Finite-size gap criteria for a 5-state chain with a matrix-product ground state

On an infinite chain with the states |0⟩, |1⟩, |2⟩, |3⟩, |4⟩, Ω has amplitudes ⋯A(s₁)A(s₂)⋯, where
A(0) = [[0,0,1], [−2,0,0], [0,1,0]]
A(1) = [[1,0,0], [0,−2,0], [0,0,1]]
A(2) = [[0,1,0], [0,0,1], [0,0,0]]
A(3) = [[0,0,0], [0,0,1], [1,0,0]]
A(4) = [[1,0,0], [0,2,0], [0,0,1]]
In H = Σhᵢ, each h projects 2 adjacent sites on the kernel of their density matrix in Ω. Bound the bulk gap Δ.

All bounds are rounded outwards (lower ones down, upper ones up). The percentage width comes from the printed bounds, as does the percentage after “at least”, which is rounded down.

The entries of A(s₁)A(s₂) give the 2-site states that occur in Ω:
(1,1): |03⟩ + |11⟩ + |14⟩ − 2|20⟩ + |41⟩ + |44⟩
(1,2): |00⟩ + |12⟩ − 2|21⟩ + 2|24⟩ + |42⟩
(1,3): |01⟩ + |04⟩ + |10⟩ + |22⟩ + |23⟩ + |40⟩
(2,1): −2|01⟩ − 2|04⟩ + 4|10⟩ + |23⟩ + |33⟩ − 4|40⟩
(2,2): −2|02⟩ + 4|11⟩ − 4|14⟩ + |20⟩ + |30⟩ − 4|41⟩ + 4|44⟩
(2,3): −2|00⟩ − 2|12⟩ − 2|13⟩ + |21⟩ + |24⟩ + |31⟩ + |34⟩ + 2|42⟩ + 2|43⟩
(3,1): −2|00⟩ + |13⟩ + |31⟩ + |34⟩ + |43⟩
(3,2): −2|01⟩ + 2|04⟩ + |10⟩ + |32⟩ + |40⟩
(3,3): |02⟩ + |03⟩ + |11⟩ + |14⟩ + |30⟩ + |41⟩ + |44⟩
They span 9 of 25 dimensions. Products of length 2 span all 3×3 matrices and 3 sites have exactly 9 zero-energy states. So on any longer stretch those differ only by their end indices, and Ω is the infinite chain's only one. The range of h is the orthogonal complement, spanned by these vectors:
|31⟩ − |34⟩; |00⟩ − |12⟩ + |13⟩ + |43⟩; |12⟩ − |13⟩ − |42⟩ + |43⟩; |00⟩ + |13⟩ + |21⟩ + |31⟩ + |42⟩; |12⟩ − |24⟩ − |34⟩ + |42⟩ + |43⟩; |00⟩ − |12⟩ − |21⟩ − |24⟩ + |31⟩ + |34⟩
|22⟩ − |23⟩ + |33⟩; |01⟩ + |04⟩ − |22⟩ + |32⟩ − |40⟩; |04⟩ − |10⟩ + |23⟩ + |33⟩ − |40⟩; |04⟩ + |22⟩ − |23⟩ − |32⟩ − |33⟩ − |40⟩; |10⟩ − |22⟩ − |23⟩ − 2|32⟩ + |33⟩ + |40⟩
|11⟩ − |44⟩; |14⟩ − |41⟩; 2|03⟩ − |11⟩ − |14⟩; |02⟩ + |03⟩ + |11⟩ + |20⟩ − 3|30⟩; 3|02⟩ − |14⟩ − |20⟩ − |30⟩ − |41⟩

H² is H plus anticommutators, and only those of overlapping terms can be negative. Projectors obey {h₁,h₂} ≥ −c(h₁ + h₂), where c² is the largest eigenvalue x < 1 of h₁h₂. Its distinct blocks with such an x above 0:
On the 41 states connected to |000⟩ h₁ and h₂ have ranks 26 and 26; x = 0.880
On the 42 states connected to |001⟩ h₁ and h₂ have ranks 27 and 27; x = 0.818
On the 42 states connected to |002⟩ h₁ and h₂ have ranks 27 and 27; x = 0.714
So c ≤ 0.939: H² ≥ (1 − 2c)H has coefficient −0.878 and fails.

Finite-size criteria. Let εₘ be the least nonzero level of m consecutive terms. Here ε₃ ≥ 0.0841, so for weights wⱼ the translates of (Σwⱼhⱼ)² sum to at least ε₃(Σwⱼ)²H/3, by Cauchy–Schwarz. That sum counts the products of terms n apart with weight qₙ = Σwⱼwⱼ₊ₙ. Compared with q₁H², it lacks only products of commuting terms, which are ≥ 0, and h² = h bounds its excess.
Knabe's flat weights: w = (1, 1, 1), q = (3, 2, 1), so 2H² + H ≥ (3²/3)·0.0841H, which is empty unless ε₃ > 1/3.
Gosset and Mozgunov's j(m + 1 − j): w = (3, 4, 3), q = (34, 24, 9), so 24H² + 10H ≥ (10²/3)·0.0841H, which is empty unless ε₃ > 3/10.

The transfer map E(X) = ΣA(s)XA(s)ᵀ is [[2,1,1], [4,8,2], [1,1,2]] on X₁₁,X₂₂,X₃₃ and [[0,1,−2], [−2,0,1], [0,1,2]] on X₁₂,X₂₃,X₃₁ (likewise transposed). From (x − 1)(x − 2)(x − 9)(x³ − 2x² + x − 8)² = 0 its top eigenvalue is λ = 9, with left eigenvector L = diag(5, 8, 3) and right R = diag(1, 6, 1). The next in modulus is 2.716, so the correlation length is 0.835.

One site has density matrix [[55,0,0,0,0], [0,200,0,0,−184], [0,0,38,8,0], [0,0,8,11,0], [0,−184,0,0,200]]/504. A single mode Σₓe^(ikx)(Oₓ − ⟨O⟩)Ω is orthogonal to Ω, so Δ is at most its energy f/S, where f and S are the Fourier sums over all x of ⟨O₀†HOₓ⟩ and of the connected Cₓ = ⟨O₀†Oₓ⟩. Cₓ and S come from unrounded values. The 9 best distinct bounds from the |s⟩⟨t|, with k the best multiple of π/2 or π/3 for each O:
O | ⟨O⟩ | C₀, C₁, C₂ | f | k | S | Δ ≤
|0⟩⟨0| | 55/504 | 0.0972, 0.00441, 0.00311 | 0.08679 + 0.007993 cos k | 0 | 0.1147 | 0.827
|0⟩⟨1| | 0 | 25/63, −95/4536, −23/1944 | 0.1997 − 0.03757 cos k | π/3 | 0.3830 | 0.473
|0⟩⟨2| | 0 | 19/252, −4/189, −43/10206 | 0.0574 − 0.0375 cos k | π/3 | 0.0601 | 0.644
|0⟩⟨3| | 0 | 11/504, 1/1512, 13/20412 | 0.01773 − 0.004186 cos k | 0 | 25/994 | 0.539
|0⟩⟨4| | 0 | 25/63, 5/216, −0.00576 | 0.1997 − 0.01622 cos k | 0 | 0.4385 | 0.419
|1⟩⟨2| | 0 | 19/252, −19/1134, −0.00928 | 0.0692 − 0.0361 cos k | π/2 | 0.0940 | 0.737
|2⟩⟨1| | 0 | 25/63, −19/1134, −0.00928 | 0.3510 − 0.02928 cos k | π/2 | 0.4154 | 0.845
|2⟩⟨4| | 0 | 25/63, 19/1134, −0.00928 | 0.351 + 0.00172 cos k | π/3 | 0.423 | 0.832
|4⟩⟨2| | 0 | 19/252, 19/1134, −0.00928 | 0.0828 + 0.0488 cos k | 2π/3 | 0.0669 | 0.873
Optimizing a plane wave of one tensor B that replaces the A's on 1, 2, 3 sites (36, 180, 900 parameters, 4 s) gives Δ ≤ 0.186, 0.163, 0.159 at k = 0.

The lower bounds from each length follow, but no length makes a finite-size criterion positive. A semidefinite program also finds a γ for which H² − γH splits into positive m-term pieces and positive distant products, so Δ ≥ γ.
m | largest matrix | εₘ ≥ | unknowns in the program | γ | seconds
2 | 42 | 0.0619 | 51 | fails (≈ −0.54) | 0.04
3 | 209 | 0.0841 | 2301 | 0.116 | 4

So 0.116 ≤ Δ ≤ 0.159, a width of 27% of the upper bound. The level ε₃ ≤ 0.0842, with 26, 52, 22% of its energy on successive terms, lies at least 27% below Δ: the ends put it inside the bulk gap.